Weighted clusters for a compass-type model on the simple cubic lattice

Spins 1/2 with Pauli matrices σ = (X, Y, Z) sit on the infinite simple cubic lattice. Its 3D cell has two sites (A1, A2), and A2(0,0,−1) is A2 shifted by (0,0,−1) cells. Each cell's six bonds are equivalent, with K = 1: x-bonds A1–A2(0,0,−1), A1–A2(−1,0,−1), A1–A2(−1,1,−1); y-bonds A1–A2, A1–A2(0,1,0), A1–A2(−1,1,0).
H = Σ K σᵞᵢσᵞⱼ counts each bond once. Here γ is the bond's own axis. Bound the ground-state energy per site, e.

Bounds are rounded outwards (lower ones down, upper ones up), and a tiny safety margin can shift even round values. Gaps and percentages come from the printed numbers.

Let k be the mean of ⟨σᵞσᵞ⟩ over the bonds. Then e = 3k. A symmetry that permutes the bonds' axes permutes X, Y and Z with them, by a rotation that includes time reversal if the permutation is odd. A site's half of its bonds splits by axis into anticommuting sums, with norms (1.5, 1.5) at A1. Their squares add, so e ≥ −√(1.5² + 1.5²) ≥ −2.1214.

Any state bounds e from above. These repeat a unit along the given cell vectors, perhaps with commuting or disjoint gates on top, so that interval arithmetic can evaluate them on the infinite lattice.
optimized unit | repeated by | e ≤
two unentangled spins | (1,0,0) (0,1,0) (0,0,1) | −1.5 + 10⁻⁶
two spins with 6 commuting gates exp(−iθSᶻSᶻ), one a bond, in local axes | (1,0,0) (0,1,0) (0,0,1) | −1.6215
one 16-site cluster | (2,−2,0) (1,1,2) (0,1,−1) | −1.5748
one 16-site cluster joined by four 4-site gates | (2,−2,0) (1,1,2) (0,1,−1) | −1.6076

For Anderson's cluster bound, spread one cell's total coupling, 6 for k, over the matching terms in a cluster, to make an operator W. Averaged over its symmetry copies, ⟨W⟩ = 2e in the ground state, so e ≥ λ/2 for its lowest eigenvalue λ. The weights can be tuned, and other terms added with weights that cancel over equivalent places, since neither changes that average. These are six of 48 clusters tried with tuned weights, each the best trade-off of bound and simplicity in its size range, except III, picked as a weaker contrast:
I, a square with one of its 16 neighbours: A1, A2, A1(0,−1,0), A2(−1,0,−1), A1(0,−1,−1)
II, a square with three of its 16 neighbours: A1, A2, A1(0,−1,0), A2(−1,0,−1), A1(−1,0,0), A2(−1,0,0), A1(0,0,1)
III, A1 with its six neighbours: A1, A2, A2(0,1,0), A2(0,0,−1), A2(−1,1,0), A2(−1,0,−1), A2(−1,1,−1)
IV, a square with five of its 16 neighbours: A1, A2, A1(0,−1,0), A2(−1,0,−1), A1(−1,0,0), A2(−1,0,0), A1(0,0,1), A2(−1,1,0), A1(0,−1,−1)
V, a square with seven of its 16 neighbours: A1, A2, A1(0,−1,0), A2(−1,0,−1), A1(−1,0,0), A2(−1,0,0), A1(0,0,1), A2(−1,1,0), A1(0,−1,−1), A2(0,−1,−1), A2(0,0,−1)
VI, a hexagon with eight of its 20 neighbours: A1, A2, A1(0,0,1), A2(−1,0,0), A1(−1,0,0), A2(−1,0,−1), A1(0,−1,0), A2(−1,1,0), A2(0,0,1), A1(−1,0,−1), A1(0,−1,1), A1(1,−1,1), A2(−1,1,−1), A2(−2,1,−1)

The table has certified lower bounds on e, with the number of free weights in brackets. The gap is from a row's best bound to the best trial state's energy, relative to that energy's magnitude, 1.6215.
cluster | sites | bonds | equal weights | tuned weights | added pair terms | added four-site terms | gap | seconds
I | 5 | 5 | −2.0964 | −2.0001 (2) | −2.0001 (11) | −2.0001 (23) | 23% | 0.1
II | 7 | 9 | −2.0089 | −1.9417 (4) | −1.8969 (26) | not run | 17% | 0.5
III | 7 | 6 | −2.1214 | none free | −1.7778 (1) | none free | 9.6% | 0.2
IV | 9 | 13 | −1.9151 | −1.8665 (7) | −1.8434 (52) | not run | 14% | 2
V | 11 | 17 | −1.8953 | −1.8381 (9) | −1.7756 (77) | not run | 9.5% | 20
VI | 14 | 22 | −1.8885 | −1.8031 (6) | −1.7567 (57) | not run | 8.3% | 44
On VI, tuned weights close 32% of the gap from −1.8885 and added pair terms 17%.

Number the sites of VI from 1 to 14. Each row's terms share its weight evenly.
for | terms | equal weight | mean in a ground state of that W | tuned weight
k | 1–2, 4–5 | 6/11 | −0.717 | 0.8
k | 1–6, 2–3, 3–4, 5–6 | 12/11 | −0.450 | 1.5
k | 1–8, 2–7, 4–7, 5–8 | 12/11 | −0.764 | 1.2
k | 1–13, 2–12, 4–11, 5–14 | 12/11 | −0.404 | 0.8
k | 3–8, 6–7 | 6/11 | −0.429 | 0.7
k | 3–9, 6–10 | 6/11 | −0.740 | 0.8
k | 9–11, 9–12, 10–13, 10–14 | 12/11 | −0.902 | 0.2
Equal weights let k be −0.902 on 9–11 but −0.404 on the equivalent 1–13. Tuning gives these two terms the weights 0.050 and 0.20, and both means become −0.601 in a mixture of the tuned W's lowest states. With these rounded weights, interval Cholesky factorization proves W ≥ −3.6072, so e ≥ −1.8036. The table's −1.8031 comes from a separate certificate, with the weights tuned to seven decimals.

The best lower bound is the table's entry for VI with added pair terms, whose certificate isn't printed. So −1.7567 ≤ e ≤ −1.6215, which is 0.1215 to 0.2567 below the unentangled state's −1.5. Diagonalizing 16 sites with periods (2,−1,0) (1,0,2) (0,2,0) gives an uncertified −1.6811.